Random pinning in a harmonic face-centred cubic lattice: the zero-point energy

Atoms of mass 1 on the infinite face-centred cubic lattice have one displacement x each. A site has 12 neighbours. A bond costs ½K(x_i − x_j)², with K = 1, and each site has a tether ½x². Independently, with probability 3/4, each tether has its stiffness multiplied by 4.
Bound the quantum ground-state energy per atom, e, with ħ = 1.

Bounds and ranges, including those in percent, are rounded outwards (lower ends down, upper ends up). Gaps and other percentages come from the printed bounds.

Let ξ = 1 or 4 be the factor on a tether's stiffness, so that ξ_k = ⟨ξᵏ⟩ = 13/4, 49/4, 193/4, 769/4. With D the force-constant matrix in mass-weighted coordinates, e = ½ tr √D per atom. This is 1.781511 to 1.781512 if every ξ = 1, and 1.985740 to 1.985741 if every ξ = 4. It is jointly concave in the ξ's and, as a trace norm, jointly convex in their square roots. By Jensen's inequality, the uniform crystal with ξ = 13/4 gives e ≤ 1.9370, and that with ξ = 49/16 = ⟨√ξ⟩² gives e ≥ 1.9245. Raising one ξ lowers D^(−1/2), and with it the slope of e in any other, so e is also concave in the probability. Two pure domains thus give e ≥ 1/4 × 1.781511 + 3/4 × 1.985740 ≥ 1.9346.

At most μ₀ = 1 mode per atom can have ω > 0. The moments μ_k = tr Dᵏ per atom are sums over closed walks on the atoms. Staying has the weight (12 + ξ)/m, and stepping along a bond −K/m. Using one tether j times brings a factor ξ_j:
μ₁ = 12 + ξ₁ = 61/4
μ₂ = 156 + 24ξ₁ + ξ₂ = 985/4
μ₃ = 2112 + 468ξ₁ + 36ξ₂ + ξ₃ = 16489/4
μ₄ = 29340 + 8448ξ₁ + 912ξ₂ + 24ξ₁² + 48ξ₃ + ξ₄ = 282919/4

Now 2e sums ω over the modes, and μ_k sums ω²ᵏ. By Hölder's inequality, e ≤ ½√(μ₀μ₁) ≤ 1.9526 and e ≥ ½√(μ₁³/μ₂) ≥ 1.8975. Polynomials that are nonnegative for ω ≥ 0 and have no odd power beyond ω, summed over the modes, do better:
(ω − 3)²(ω − 4)²(ω² + 14ω + 61) = ω⁶ − 62ω⁴ + 2245ω² − 8232ω + 8784 ≥ 0, so 16464e ≤ 8784μ₀ + 2245μ₁ − 62μ₂ + μ₃, or e ≤ 1.9361.
ω(ω − 4)⁴(ω³ + 16ω² + 92.8ω + 204.8) = ω⁸ − 67.2ω⁶ + 1792ω⁴ − 28672ω² + 52428.8ω ≥ 0, so 104857.6e ≥ 28672μ₁ − 1792μ₂ + 67.2μ₃ − μ₄, or e ≥ 1.9288.

Such polynomials with n double roots need the moments up to μ_2n, and the best roots are Gauss nodes. The moments are exact, from an expansion in the fluctuations of ξ with the listed number of terms.
n | μ_2n/μ_(2n−1) | terms | e ≥ | e ≤ | gap/upper bound | seconds from n − 1 to n
2 | 17.2 | 80 | 1.9311 | 1.9358 | 0.24% | 0.003
3 | 17.7 | 412 | 1.93438 | 1.93499 | 0.032% | 0.006
4 | 18.1 | 2084 | 1.934831 | 1.934924 | 0.0048% | 0.02
5 | 18.3 | 10228 | 1.934901 | 1.934917 | 0.00083% | 0.1
6 | 18.5 | 49476 | 1.934913 | 1.934916 | 0.00016% | 0.3
In all, 1.934913 ≤ e ≤ 1.934916.

The random mixture lies 0.011% to 0.013% above two pure domains. At other probabilities, with n = 7:
probability | μ₁ | μ₂ | e ≥ | e ≤ | excess over domains
0.1 | 13.3 | 189.7 | 1.802051 | 1.802063 | 0.006% to 0.008%
0.25 | 13.75 | 202.75 | 1.832819 | 1.832826 | 0.013% to 0.015%
0.5 | 14.5 | 224.5 | 1.883948 | 1.883951 | 0.017% to 0.018%
0.9 | 15.7 | 259.3 | 1.965426 | 1.965427 | 0.005% to 0.006%